Three-spin clusters in a Heisenberg magnet on a graph of seven sites and twelve bonds

Site i has spin sᵢ and spin vector Sᵢ (ħ = 1). Enclose the lowest eigenvalue E₀ of
  (a) H = 3S₁·S₂ + S₁·S₃ + 2S₂·S₃ + 3S₂·S₄ + 2S₂·S₅ + 2S₃·S₄ + 2S₃·S₅ + S₃·S₆ + 2S₄·S₅ + 3S₄·S₇ + S₅·S₆ + S₅·S₇, with all spins 1/2
  (b) H = S₁·S₂ + 2S₁·S₃ + S₂·S₃ + 2S₂·S₄ + 2S₂·S₅ + 2S₃·S₄ + S₃·S₅ + S₃·S₆ + S₄·S₅ + S₄·S₇ + S₅·S₆ + 2S₅·S₇, with all spins 1/2

Bounds are rounded outwards (lower ones down, upper ones up). Percentages come from the rounded numbers as printed.

(a) Giving each term its own lowest eigenvalue, E₀ ≥ −69/4. On the doublets of three spins ½, the swaps 2Sᵢ·Sⱼ + ½ act as reflections in mirrors 60° apart. So a cluster with couplings u, v, w has the levels −(u + v + w)/4 ± R/2, with R² = u² + v² + w² − uv − uw − vw, and a quartet at (u + v + w)/4. Split H into these parts:
  S₁·S₂ + S₁·S₃ + S₂·S₃ has R² = 1 + 1 + 1 − 1 − 1 − 1 = 0, minimum −3/4
  2S₁·S₂ + 2S₂·S₅ has R² = 4 + 4 − 4 = 4, minimum −2
  S₂·S₃ + S₂·S₄ + S₃·S₄ has R² = 0, minimum −3/4
  2S₂·S₄ + 2S₄·S₇ has R² = 4, minimum −2
  S₃·S₄ + S₃·S₅ + S₄·S₅ has R² = 0, minimum −3/4
  S₃·S₅ + S₃·S₆ + S₅·S₆ has R² = 0, minimum −3/4
  S₄·S₅ + S₄·S₇ + S₅·S₇ has R² = 0, minimum −3/4
The shared terms add up: 1 + 2 = 3 for S₁·S₂, S₂·S₄; 1 + 1 = 2 for S₂·S₃, S₃·S₄, S₃·S₅, S₄·S₅; 2 + 1 = 3 for S₄·S₇. So E₀ ≥ −31/4 = −7.75.

For an upper bound, take 3a − b + c + d, where a = (1,2)(3,5)(4,7), b = (1,7)(2,4)(3,5), c = (1,3)(2,4)(5,7), d = (1,7)(2,3)(4,5) are products of singlets (↑↓ − ↓↑)/√2, with the free spin up. Between two of them, Sᵢ·Sⱼ is −3/4 or 3/4 times the overlap if their bonds link i to j in an odd or even number of steps, and otherwise 0. So
  ⟨a|H|a⟩ = (3/4)(−3 − 2 − 3) = −6
  ⟨a|b⟩ = −1/2, ⟨a|H|b⟩ = (−3/8)(−3 − 3 − 2 − 3) = 33/8
  ⟨a|c⟩ = 1/4, ⟨a|H|c⟩ = (3/16)(−3 − 1 + 2 − 3 − 2 − 2 − 2 + 2 − 3 − 1) = −39/16
  ⟨a|d⟩ = −1/4, ⟨a|H|d⟩ = (−3/16)(−3 + 1 − 2 − 3 + 2 + 2 − 2 − 2 − 3 + 1) = 27/16
  ⟨b|H|b⟩ = (3/4)(−3 − 2) = −15/4
  ⟨b|c⟩ = −1/2, ⟨b|H|c⟩ = (−3/8)(−1 − 3 − 2 − 1) = 21/8
  ⟨b|d⟩ = 1/2, ⟨b|H|d⟩ = (3/8)(−2 − 3 + 2 + 2 − 2 − 2) = −15/8
  ⟨c|H|c⟩ = (3/4)(−1 − 3 − 1) = −15/4
  ⟨c|d⟩ = −1/4, ⟨c|H|d⟩ = (−3/16)(3 − 1 − 2 − 3 + 2 + 2 − 2 − 2 + 3 − 1) = 3/16
  ⟨d|H|d⟩ = (3/4)(−2 − 2) = −3
and ⟨H⟩ = [9·(−6) − 6·(33/8) + 6·(−39/16) + 6·(27/16) − 15/4 − 2·(21/8) − 2·(−15/8) − 15/4 + 2·(3/16) − 3]/[9 − 6·(−1/2) + 6·(1/4) + 6·(−1/4) + 1 − 2·(−1/2) − 2·(1/2) + 1 + 2·(−1/4) + 1] = −759/116 ≤ −6.5431.

Hence −7.75 ≤ E₀ ≤ −6.5431, a gap of 18% of the trial energy's depth below the spectrum's mean (at 0). Numerically (uncertified) E₀ ≈ −6.5728, so the lower bound has 98% of the slack.

(b) Term by term, E₀ ≥ −51/4. Split H into these parts:
  S₁·S₂ + S₁·S₃ + S₂·S₃ has R² = 0, minimum −3/4
  S₁·S₃ + S₃·S₄ has R² = 1 + 1 − 1 = 1, minimum −1
  S₂·S₄ + S₃·S₄ has R² = 1, minimum −1
  S₂·S₄ + S₂·S₅ + S₄·S₅ has R² = 0, minimum −3/4
  S₂·S₅ + S₅·S₇ has R² = 1, minimum −1
  S₃·S₅ + S₃·S₆ + S₅·S₆ has R² = 0, minimum −3/4
  S₄·S₇ + S₅·S₇ has R² = 1, minimum −1
Here 1 + 1 = 2 for S₁·S₃, S₃·S₄, S₂·S₄, S₂·S₅, S₅·S₇. So E₀ ≥ −25/4 = −6.25.

For an upper bound, take 2a + 2b + 2c − d, where a = (1,2)(3,4)(5,7), b = (1,3)(2,4)(5,7), c = (1,3)(2,5)(4,7), d = (1,7)(2,4)(3,5). So
  ⟨a|H|a⟩ = (3/4)(−1 − 2 − 2) = −15/4
  ⟨a|b⟩ = 1/2, ⟨a|H|b⟩ = (3/8)(−1 − 2 + 1 − 2 − 2 − 2) = −3
  ⟨a|c⟩ = 1/4, ⟨a|H|c⟩ = (3/16)(−1 − 2 + 1 − 2 − 2 − 2 − 1 + 1 − 1 − 2) = −33/16
  ⟨a|d⟩ = −1/4, ⟨a|H|d⟩ = (−3/16)(−1 − 2 + 1 − 2 − 2 − 2 − 1 + 1 − 1 − 2) = 33/16
  ⟨b|H|b⟩ = (3/4)(−2 − 2 − 2) = −9/2
  ⟨b|c⟩ = 1/2, ⟨b|H|c⟩ = (3/8)(−2 − 2 − 2 + 1 − 1 − 2) = −3
  ⟨b|d⟩ = −1/2, ⟨b|H|d⟩ = (−3/8)(−2 − 2 − 1 − 2) = 21/8
  ⟨c|H|c⟩ = (3/4)(−2 − 2 − 1) = −15/4
  ⟨c|d⟩ = −1/4, ⟨c|H|d⟩ = (−3/16)(−1 − 2 + 1 − 2 − 2 − 2 − 1 + 1 − 1 − 2) = 33/16
  ⟨d|H|d⟩ = (3/4)(−2 − 1) = −9/4
and ⟨H⟩ = [4·(−15/4) + 8·(−3) + 8·(−33/16) − 4·(33/16) + 4·(−9/2) + 8·(−3) − 4·(21/8) + 4·(−15/4) − 4·(33/16) − 9/4]/[4 + 8·(1/2) + 8·(1/4) − 4·(−1/4) + 4 + 8·(1/2) − 4·(−1/2) + 4 − 4·(−1/4) + 1] = −21/4 = −5.25.

Hence −6.25 ≤ E₀ ≤ −5.25, a gap of 19% of the trial energy's depth below the spectrum's mean (at 0). Numerically E₀ ≈ −5.3794, so the lower bound has 87% of the slack.